4-state Potts model on the trillium lattice, with J₁, J₂ and J₃

The infinite trillium lattice has sites (2,1,−1), (0,0,0), (−1,2,1), (1,−1,2), repeated with periods (4,0,0), (0,4,0) and (0,0,4), with metric R² = x² + y² + z². Each site has one of 4 colours s, and H = Σ J δ(sᵢ, sⱼ), counting each pair once, with couplings labelled by symmetry class.

class | R² | example | pairs per site
1 | 6 | (2,1,−1) to (0,0,0) | 3
2 | 14 | (0,0,0) to (3,2,1) | 6
3 | 16 | (0,0,0) to (4,0,0) | 3

Bound the ground-state energy per site, E₀, for (J₁, J₂, J₃) = (3, −1, −1), (−10, 3, 2), (−3, −1, 3) and (−6, 3, −2).

With spatial averages P = ⟨δ(sᵢ, sⱼ)⟩, the energy per site is E = 3J₁P₁ + 6J₂P₂ + 3J₃P₃. An inequality that holds in every state of a small cluster can be averaged over all the cluster's symmetry images. That makes it a linear constraint on these moments in any configuration, periodic or not. Below, a, b, c, … are the values on a cluster's sites, in order, and brackets give the classes of their pairs. Each step adds a constraint that the last optimum violates, and minimizes E again. The steps were picked from a wider search, with the final certificate known.

For (3, −1, −1), E = 9P₁ − 6P₂ − 3P₃. Term by term, E ≥ −9 at the moments (P₁, P₂, P₃) = (0, 1, 1).
On the triangle a (0,0,0), b (4,0,0), c (3,2,1) [bc in class 1; ac in 2; ab in 3], weights −1, 1, 1 give ⟨Σ N²⟩ = 3 + 2P₁ − 2P₂ − 2P₃ ≥ 1, or L₁ = 1 + P₁ − P₂ − P₃ ≥ 0. Here N is the total weight of the sites of one colour, and 4 integers with a given sum have the least Σ N² when as equal as possible. It was −1 at the last optimum; now linear programming gives E ≥ −6 at (0, 1, 0).
On the triangle a (0,0,0), b (3,2,1), c (1,3,2) [bc in 1; ab, ac in 2], weights −1, 1, 1 give ⟨Σ N²⟩ = 3 + 2P₁ − 4P₂ ≥ 1, or L₂ = 1 + P₁ − 2P₂ ≥ 0. It was −1; now E ≥ −9/2 at (0, 1/2, 1/2).
On the tetrahedron a (0,0,0), b (3,2,1), c (1,3,2), d (2,1,3) [bc, bd, cd in 1; ab, ac, ad in 2], weights −1, 1, 1, 1 give ⟨Σ N²⟩ = 4 + 6P₁ − 6P₂ ≥ 1+1, or L₃ = 1 + 3P₁ − 3P₂ ≥ 0. It was −1/2; now E ≥ −4 at (0, 1/3, 2/3).
The certificate is E + 4 = 3L₁ + L₃ + 3P₁, in which no term is negative. From above, a search of periodic cells suggests colour 1 where z ≡ 0 mod 3; colour 2 for 1; otherwise colour 3 (12-site cell). Per cell 0 of 36, 24 of 72 and 24 of 36 pairs are alike, which matches the optimum, so E₀ = −4.
Relative to the ordering energy (a uniformly random configuration’s energy minus this one’s), 4, the gap went 125%, 50%, 13%, 0, and dropping one constraint reopens it to 25% (L₁) or 13% (L₃). For general couplings the multipliers are −3J₃ on L₁, J₃ − 2J₂ on L₃ and 3J₁ + 6J₂ on P₁. Varying J₃ alone, the proof holds for −2 ≤ J₃ ≤ 0. Below −2 the structure is beaten by colour 1 where x ≡ 0 mod 4; colour 2 for 3; colour 3 for 2; otherwise colour 4 (4-site cell), with moments (0, 0, 1).

For (−10, 3, 2), E = −30P₁ + 18P₂ + 6P₃. With L₁ to L₃, E ≥ −30 at (1, 0, 0).
On (2,1,−1), (0,0,0), (−1,2,1) [ab, bc in 1; ac in 2], weights 1, −1, 1 give ⟨Σ N²⟩ = 3 − 4P₁ + 2P₂ ≥ 1, or L₄ = 1 − 2P₁ + P₂ ≥ 0. It was −1; now E ≥ −15 at (1/2, 0, 0).
On the tetrahedron a (2,1,−1), b (0,0,0), c (−1,2,1), d (1,−1,2) [ab, bc, bd in 1; ac, ad, cd in 2], weights 1, −1, 1, 1 give ⟨Σ N²⟩ = 4 − 6P₁ + 6P₂ ≥ 1+1, or L₅ = 1 − 3P₁ + 3P₂ ≥ 0. It was −1/2; now E ≥ −14 at (2/3, 1/3, 0).
On (2,1,−1), (0,0,0), (4,0,0) [ab, ac in 1; bc in 3], weights −1, 1, 1 give ⟨Σ N²⟩ = 3 − 4P₁ + 2P₃ ≥ 1, or L₆ = 1 − 2P₁ + P₃ ≥ 0. It was −1/3; now E ≥ −12 at (2/3, 1/3, 1/3).
The certificate is E + 12 = 6L₅ + 6L₆. Take colour 1 where y + z ≡ 0, 1, 7 mod 8; otherwise colour 2 (8-site cell). Per cell 16 of 24, 16 of 48 and 8 of 24 pairs are alike, which matches the optimum, so E₀ = −12.
Relative to the ordering energy, −3/2 + 12 = 21/2, the gap went 171%, 29%, 19%, 0, and dropping one constraint reopens it to 29% (L₅) or 19% (L₆). The simpler choice of colour 1 everywhere has moments (1, 1, 1), so the certificate's nonzero term is L₅ = 1, and it lies 6·1 = 6 above the lower bound.

For (−3, −1, 3), E = −9P₁ − 6P₂ + 9P₃. With L₁ to L₆, E ≥ −9 at (1/2, 3/4, 0).
On (0,0,0), (4,0,0), (2,1,3) [ac, bc in 2; ab in 3], weights 1, 1, −1 give ⟨Σ N²⟩ = 3 − 4P₂ + 2P₃ ≥ 1, or L₇ = 1 − 2P₂ + P₃ ≥ 0. It was −1/2; now E ≥ −15/2 at (1/2, 1/2, 0).
The certificate is E + 15/2 = (9/2)L₆ + 3L₇ + (3/2)P₃. Take colour 1 where x − y − z ≡ 0, 2 mod 8; otherwise colour 2 (8-site cell). Per cell 12 of 24, 24 of 48 and 0 of 24 pairs are alike, which matches the optimum, so E₀ = −15/2.
Relative to the ordering energy, −3/2 + 15/2 = 6, the gap went 25%, 0, and dropping one constraint reopens it to 38% (L₆) or 25% (L₇). As P₁ = 1/2 − (1/2)L₆ + (1/2)P₃, any configuration within ε of E₀ has 1/2 − (1/9)ε ≤ P₁ ≤ 1/2 + (1/3)ε.

For (−6, 3, −2), E = −18P₁ + 18P₂ − 6P₃. With L₁ to L₇, E ≥ −12 at (2/3, 1/3, 1).
On the sites of L₁, weights 1, −1, 1 give ⟨Σ N²⟩ = 3 − 2P₁ + 2P₂ − 2P₃ ≥ 1, or L₈ = 1 − P₁ + P₂ − P₃ ≥ 0. It was −1/3; now E ≥ −10 at (2/3, 1/3, 2/3).
On a (2,1,−1), b (0,0,0), c (−1,2,1), d (3,2,1), e (1,−1,2) [ab, ad, bc, be in 1; ac, ae, bd, ce, de in 2; cd in 3], weights 1, −1, 1, −1, 1 give ⟨Σ N²⟩ = 5 − 8P₁ + 6P₂ − 2P₃ ≥ 1, or L₉ = 2 − 4P₁ + 3P₂ − P₃ ≥ 0. It was −1/3, but (1/3, 0, 2/3) still reaches −10.
On (4,0,0), (−1,−2,1), (1,3,2) [ac in a further class 4, with R² = 22; ab, bc in a further class 5, with R² = 30], weights 1, −1, 1 give ⟨Σ N²⟩ = 3 + 2P₄ − 4P₅ ≥ 1, or 1 + P₄ − 2P₅ ≥ 0. On a (1,−1,−2), b (1,3,−2), c (0,0,0), d (4,0,0), e (3,2,1) [ac, de in 1; ad, bc, be, ce in 2; ab, cd in 3; ae, bd in 4], weights −1, 1, 1, −1, 1 give ⟨Σ N²⟩ = 5 − 4P₁ + 8P₂ − 4P₃ − 4P₄ ≥ 1, or 1 − P₁ + 2P₂ − P₃ − P₄ ≥ 0. On a (2,1,−1), b (0,0,0), c (4,0,0), d (−1,2,1), e (3,2,1), f (1,−1,2) [ab, ac, ae, bd, bf, ce in 1; ad, af, be, cf, df, ef in 2; bc, de in 3; cd in 5], weights 1, −1, 1, 1, −1, 1 give ⟨Σ N²⟩ = 6 − 8P₁ + 8P₂ − 4P₃ + 2P₅ ≥ 1+1, or 2 − 4P₁ + 4P₂ − 2P₃ + P₅ ≥ 0. Adding these three with weights 1, 1 and 2 cancels P₄ and P₅ and leaves L₁₀ = 6 − 9P₁ + 10P₂ − 5P₃ ≥ 0. It was −1/3; now E ≥ −29/3 at (7/18, 1/18, 11/18).
The certificate is E + 29/3 = (5/3)L₅ + L₉ + L₁₀. Take colour 1 where y − z ≡ 1 mod 16; colour 2 for 9; colour 3 for 0, 4, 6, 10, 13; otherwise colour 4 (16-site cell). Per cell 20 of 48, 8 of 96 and 24 of 48 pairs are alike, and the moments are (5/12, 1/12, 1/2), so −29/3 ≤ E₀ ≤ −9. The gap, 1/12 + 7/12 = 2/3, comes from L₉ = 1/12 and L₁₀ = 7/12. The search did not close it.
Relative to the ordering energy, −3/2 + 9 = 15/2, the gap went 40%, 13%, 13%, 8.9%, and dropping one constraint widens it to 11% (L₅), 13% (L₉) or 13% (L₁₀). The simpler choice of colour 1 where z ≡ 0, 1, 5 mod 6; otherwise colour 2 (12-site cell) has moments (5/9, 1/3, 7/9), so the certificate's nonzero terms are L₅ = 1/3 and L₁₀ = 4/9, and it lies (5/3)·(1/3) + 4/9 = 1 above the lower bound.

The searches whose results were kept took 0.1 s, with candidate clusters and inequalities already listed.